The 4fσ level of BeLi⁶⁺ at R = 1.2 bohr

An electron in ℝ³ has H = −½Δ − 4/r_A − 3/r_B in atomic units, with A and B fixed 1.2 apart. In ξ = (r_A+r_B)/1.2 and η = (r_B−r_A)/1.2, 4fσ has axial angular momentum m = 0, no node in ξ and 3 nodes in η. We enclose the 4fσ eigenvalue E.

Bounds are rounded outwards (lower ones down, upper ones up). Gaps and percentages come from the printed numbers, unless stated otherwise.

At R = 0 the level is the 4f state of charge 7, at −49/32. 1sσ, 2pσ, 3dσ and 4fσ never cross, so at large R they end at −8 (n = 1 on A), −9/2 (n = 1 on B), −2 (n = 2 on A) and −9/8 (n = 2 on B), 4fσ with parabolic numbers n₁ = 0, n₂ = 1. The united-atom series −49/32 − (7/120)R² estimates −1.615, without proof.

With E = −(25/18)p², 2r_Ar_B(H−E) splits into
X = −∂(ξ²−1)∂ + p²(ξ²−1) − 8.4ξ on ξ > 1 and Y = −∂(1−η²)∂ + p²(1−η²) − 1.2η on |η| < 1.
Let α be X's lowest eigenvalue, and β Y's fourth. Both grow with p, and they cancel at the p of 4fσ. So any p and λ with α ≥ λ ≥ −β prove E ≥ −(25/18)p², and the reverse inequalities prove the reverse.

For a lower bound take p = 1.09 and λ = −12.55, and put ν = 8.4/2p = 420/109 and x = 2.18(ξ−1). Expand in Laguerre functions, f = e^(−x/2) Σ cₖLₖ(x). X is the diagonal 4.36(k+1/2) − ν(ν−1) − 8.4, plus D†D with D = x d/dx + x/2 − 311/109. D†D is a sum of squares that link neighbouring k. Dropping the squares that reach k ≥ 3 can only lower X + 12.55. It leaves a diagonal tail ≥ 8.41 and this form, exact in the proof and rounded here:
−4.664c₀² − 0.3040c₁² + 4.056c₂² + (2.853c₀ + c₁)² + (1.853c₁ + 2c₂)².
Gaussian elimination, here and below on the exact form, gives the pivots 3.48 (c₀), 1.79 (c₁), 0.377 (c₂). Each negative one counts an eigenvalue under λ, and with no negative pivot, α ≥ −12.55.

On series Σ (2l+1)uₗPₗ(η) of Legendre polynomials, Y − 12.55 has the form Σ [(2l+1)(l²+l−13.75)uₗ² + 1.2(l+1)(uₗ−uₗ₊₁)² + 1.1881(l+1)(l+2)(uₗ−uₗ₊₂)²/(2l+3)]. Dropping the squares that reach l ≥ 7 leaves a tail ≥ 42.25 and this symmetric 7×7 band matrix:
l | diagonal | to l+1 | to l+2 | pivot
0 | −11.76 | −1.2 | −0.7921 | −11.8
1 | −30.22 | −2.4 | −1.426 | −30.1
2 | −29.92 | −3.6 | −2.037 | −29.7
3 | 0.2159 | −4.8 | −2.640 | 0.694
4 | 72.33 | −6 | −3.240 | 42.5
5 | 194.6 | −7.2 | – | 172
6 | 377.7 | – | – | 377
With 3 negative pivots, β ≥ 12.55 and E ≥ −(25/18)(1.09)² ≥ −1.651.

For an upper bound keep every square, but set the coefficients with k ≥ 3 or l ≥ 7 to zero, which can only raise α and β. At p = 1.08, λ = −12.6 and ν = 35/9, X + 12.6 gives
−4.875c₀² − 0.5546c₁² + 3.765c₂² + (2.889c₀ + c₁)² + (1.889c₁ + 2c₂)² + (0.8889c₂)²,
which is about −0.10 at (c₀, c₁, c₂) = (−3, 4, −2), so α < −12.6. Y − 12.6 gives Σ [(2l+1)(l²+l−13.8)uₗ² + 1.2(l+1)(uₗ−uₗ₊₁)² + 1.1664(l+1)(l+2)(uₗ−uₗ₊₂)²/(2l+3)]:
l | diagonal | to l+1 | to l+2 | pivot
0 | −11.82 | −1.2 | −0.7776 | −11.8
1 | −30.40 | −2.4 | −1.400 | −30.3
2 | −30.22 | −3.6 | −2.000 | −30.0
3 | −0.2083 | −4.8 | −2.592 | 0.263
4 | 71.78 | −6 | −3.181 | −7.37
5 | 197.8 | −7.2 | – | 525
6 | 389.7 | – | – | 391
With 4 negative pivots, β < 12.6 and E < −1.620.

Keeping N Laguerre and L Legendre terms, and tuning p, gives these bounds on E. The spreads are the distances between the two bounds on α, and on β, at the true p.
N | L | α spread | β spread | lower | upper | gap/(−E) | time
0 | 0 | – | – | −2.99 | none | – | 6 ms
2 | 5 | 2 | 0.4 | −1.84 | −1.46 | 23% | 9 ms
3 | 7 | 0.08 | 0.0001 | −1.638 | −1.625 | 0.80% | 8 ms
4 | 7 | 4×10⁻⁵ | 0.0001 | −1.631742 | −1.631718 | 0.0015% | 9 ms
5 | 9 | 9×10⁻⁷ | 7×10⁻⁹ | −1.63172167 | −1.63172153 | 8.6×10⁻⁶% | 7 ms
The first row, with no squares, solves 2p + 4.2/p − 17.64/p² = −2.4. With long cuts but one whole group of squares omitted, the bound is −2.39 without D†D (46% too low), −1.83 without 1.2(1−η) (12% too low) and −1.721 without p²(1−η²) (5.5% too low). The estimate −1.615 was 1.0% too high.

Uncertified, the eigenfunctions of X and Y for 4fσ have ⟨ξ⟩ = 3.049, ⟨ξ²⟩ = 10.64, ⟨η⟩ = −0.025 and ⟨η²⟩ = 0.504. So ⟨1/r_A⟩ = (5/3)(3.049 − 0.025)/(10.64 − 0.504) = 0.497, ⟨1/r_B⟩ = (5/3)(3.049 + 0.025)/(10.64 − 0.504) = 0.505. Their unrounded values give ⟨−½Δ⟩ = 1.87 and, by the virial theorem, dE/dR = −0.20.

Going through the components of 4f, cuts that reach a gap of 0.01% before rounding give:
level | ξ, η nodes | p | N | L | E
4fσ | 0, 3 | 1.1 | 4 | 7 | [−1.6318, −1.6317]
4fπ | 0, 2 | 1.1 | 4 | 6 | [−1.5941, −1.5940]
4fδ | 0, 1 | 1.0 | 3 | 5 | [−1.5239, −1.5238]
4fφ | 0, 0 | 1.0 | 3 | 4 | [−1.4462, −1.4461]
This proves 4fσ < 4fπ < 4fδ < 4fφ.